Bottom of the lowest band, from local energies, in a hexagonal lattice with space group P6₃mc

A particle in the infinite continuum has H = −∇² + V, where

V = 0.6 C₁ − 0.4 C₂
C₁ = [sin x − sin y − sin(x − y)] sin z
C₂ = [sin 2x − sin 2y − sin(2x − 2y)] cos z

The coordinates are the phases bᵢ·r of the cell's reciprocal basis, so ∇² = ∂x² + ∂x∂y + ∂y² + 1.5∂z², with energies in units of ħ²b₁²/2m. Reciprocal vectors G = (h, j, l) have integer entries, and |G|² = h² + hj + j² + 1.5l². Bound the least energy E₀, which is measured from V's mean.

Bounds are rounded outwards (lower ones down, upper ones up). Percentages come from the printed numbers.

Term by term V ≥ −(0.6×3 + 0.4×3) = −3, and subdividing the cell proves V ≥ v = −1.88. To improve on E₀ ≥ −1.88, write H = (∇ + ∇S)†·(∇ + ∇S) + ε, with S real and periodic. Here ε = V + ∇²S − |∇S|² is the local energy of exp(−S). The first term is nonnegative and annihilates exp(−S), so min ε ≤ E₀ ≤ max ε (Barta).

Build S from C₁ and C₂. Each symmetrized wave C below has −∇²C = tC, so its coefficient in ∇Cᵢ·∇Cⱼ is that in CᵢCⱼ times (tᵢ + tⱼ − t)/2.

wave | t | size at most
C₁ | 2.5 | 3
C₂ | 5.5 | 3
C₃ = cos x + cos y + cos(x − y) | 1 | 3
C₄ = cos(2x − y) + cos(x − 2y) + cos(x + y) | 3 | 3
C₅ = cos 2x + cos 2y + cos(2x − 2y) | 4 | 3
C₆ = cos 2z | 6 | 1
C₇ = [cos x + cos y + cos(x − y)] cos 2z | 7 | 3
C₈ = [cos x + cos y + cos(x − y)] sin 2z | 7 | 3
C₉ = [cos(2x − y) + cos(x − 2y) + cos(x + y)] cos 2z | 9 | 3
C₁₀ = [cos(2x − y) + cos(x − 2y) + cos(x + y)] sin 2z | 9 | 3
C₁₁ = [cos 2x + cos 2y + cos(2x − 2y)] cos 2z | 10 | 3
C₁₂ = cos(4x − 2y) + cos(2x − 4y) + cos(2x + 2y) | 12 | 3
C₁₃ = [cos(3x − 2y) + cos(3x − y) + cos(2x − 3y) + cos(2x + y) + cos(x − 3y) + cos(x + 2y)] sin 2z | 13 | 6
C₁₄ = [cos 3x + cos 3y + cos(3x − 3y)] sin 2z | 15 | 3
C₁₅ = cos 4x + cos 4y + cos(4x − 4y) | 16 | 3
C₁₆ = [cos(4x − 2y) + cos(2x − 4y) + cos(2x + 2y)] cos 2z | 18 | 3
C₁₇ = [cos 4x + cos 4y + cos(4x − 4y)] cos 2z | 22 | 3

C₁² = 3/4 − (1/2) C₃ + (1/2) C₄ − (1/4) C₅ − (3/4) C₆ + (1/2) C₇ − (1/2) C₉ + (1/4) C₁₁, so |∇C₁|² = 15/8 − C₃ + (1/2) C₄ − (1/8) C₅ + (3/8) C₆ − (1/2) C₇ + C₉ − (5/8) C₁₁
C₁C₂ = (1/4) C₈ − (1/2) C₁₀ + (1/4) C₁₃ − (1/4) C₁₄, so ∇C₁·∇C₂ = (1/8) C₈ + (1/4) C₁₀ − (5/8) C₁₃ + (7/8) C₁₄
C₂² = 3/4 − (1/2) C₅ + (3/4) C₆ − (1/2) C₁₁ + (1/2) C₁₂ − (1/4) C₁₅ + (1/2) C₁₆ − (1/4) C₁₇, so |∇C₂|² = 33/8 − (7/4) C₅ + (15/8) C₆ − (1/4) C₁₁ − (1/4) C₁₂ + (5/8) C₁₅ − (7/4) C₁₆ + (11/8) C₁₇

For S = s₁C₁ + s₂C₂, ε has mean −1.875 s₁² − 4.125 s₂², and its terms include C₁ times 0.6 − 2.5 s₁ and C₂ times −0.4 − 5.5 s₂.

The coefficients 0.24 and −4/55 would make ∇²S cancel V. Tuned for a term-by-term estimate, S = 0.24 C₁ − 0.073 C₂ gives
ε = −0.129982125 + 0.0015 C₂ + 0.0576 C₃ − 0.0288 C₄ + 0.01652575 C₅ − 0.031591875 C₆ + 0.0288 C₇ + 0.00438 C₈ − 0.0576 C₉ + 0.00876 C₁₀ + 0.03733225 C₁₁ + 0.00133225 C₁₂ − 0.0219 C₁₃ + 0.03066 C₁₄ − 0.003330625 C₁₅ + 0.00932575 C₁₆ − 0.007327375 C₁₇.
The waves add up to at most 1.0429 in size, so E₀ ≥ −1.173.

Tuned for the true minimum, S = 0.19 C₁ − 0.065 C₂ gives
ε = −0.085115625 + 0.125 C₁ − 0.0425 C₂ + 0.0361 C₃ − 0.01805 C₄ + 0.01190625 C₅ − 0.021459375 C₆ + 0.01805 C₇ + 0.0030875 C₈ − 0.0361 C₉ + 0.006175 C₁₀ + 0.02361875 C₁₁ + 0.00105625 C₁₂ − 0.0154375 C₁₃ + 0.0216125 C₁₄ − 0.002640625 C₁₅ + 0.00739375 C₁₆ − 0.005809375 C₁₇.
Subdivision proves −0.481 ≤ ε ≤ 0.35 everywhere.

Since min ε is concave in S, it can be maximized numerically, and then proved by subdivision. The listed waves join S in order of their terms' sizes in the last ε above. The shortfall is measured from the upper end of −0.1370 ≤ E₀ ≤ −0.1369, which Ritz's method and a Schur complement give in 617 fully symmetric functions (the ground state is positive, so it has that symmetry).

waves in S | rounded coefficients of C₁, C₂ | E₀ ≥ | relative shortfall | time
C₁ and C₂ | 0.19, −0.065 | −0.481 | 251% | 43 ms
+ C₃, C₉ | 0.20, −0.063 | −0.337 | 146% | 0.1 s
+ C₁₁, C₁₃, C₁₄ | 0.22, −0.068 | −0.275 | 101% | 0.3 s
+ C₄, C₅, C₆, C₇, C₁₆ | 0.23, −0.070 | −0.203 | 48% | 0.6 s
+ C₈, C₁₀, C₁₂, C₁₅, C₁₇ | 0.23, −0.071 | −0.186 | 36% | 0.7 s
+ 17 more from the previous row's ε | 0.24, −0.071 | −0.160 | 17% | 1.1 s

Add one wave to C₁ and C₂ and optimize again, for six of the 15 others. C₃ with a rounded coefficient of 0.099 gives E₀ ≥ −0.363 (removing 34% of the shortfall), C₄ with −0.034 gives −0.346 (39%), C₉ with −0.0051 gives −0.432 (14%), C₁₁ with 0.0095 gives −0.432 (14%), C₁₃ with −0.0025 gives −0.452 (8.4%) and C₁₄ with 0.0024 gives −0.452 (8.4%).

Second-order perturbation theory gives −0.6²×(3/4)/2.5 − 0.4²×(3/4)/5.5 ≈ −0.12982, which is provably too high, by about 5.2% of |E₀|.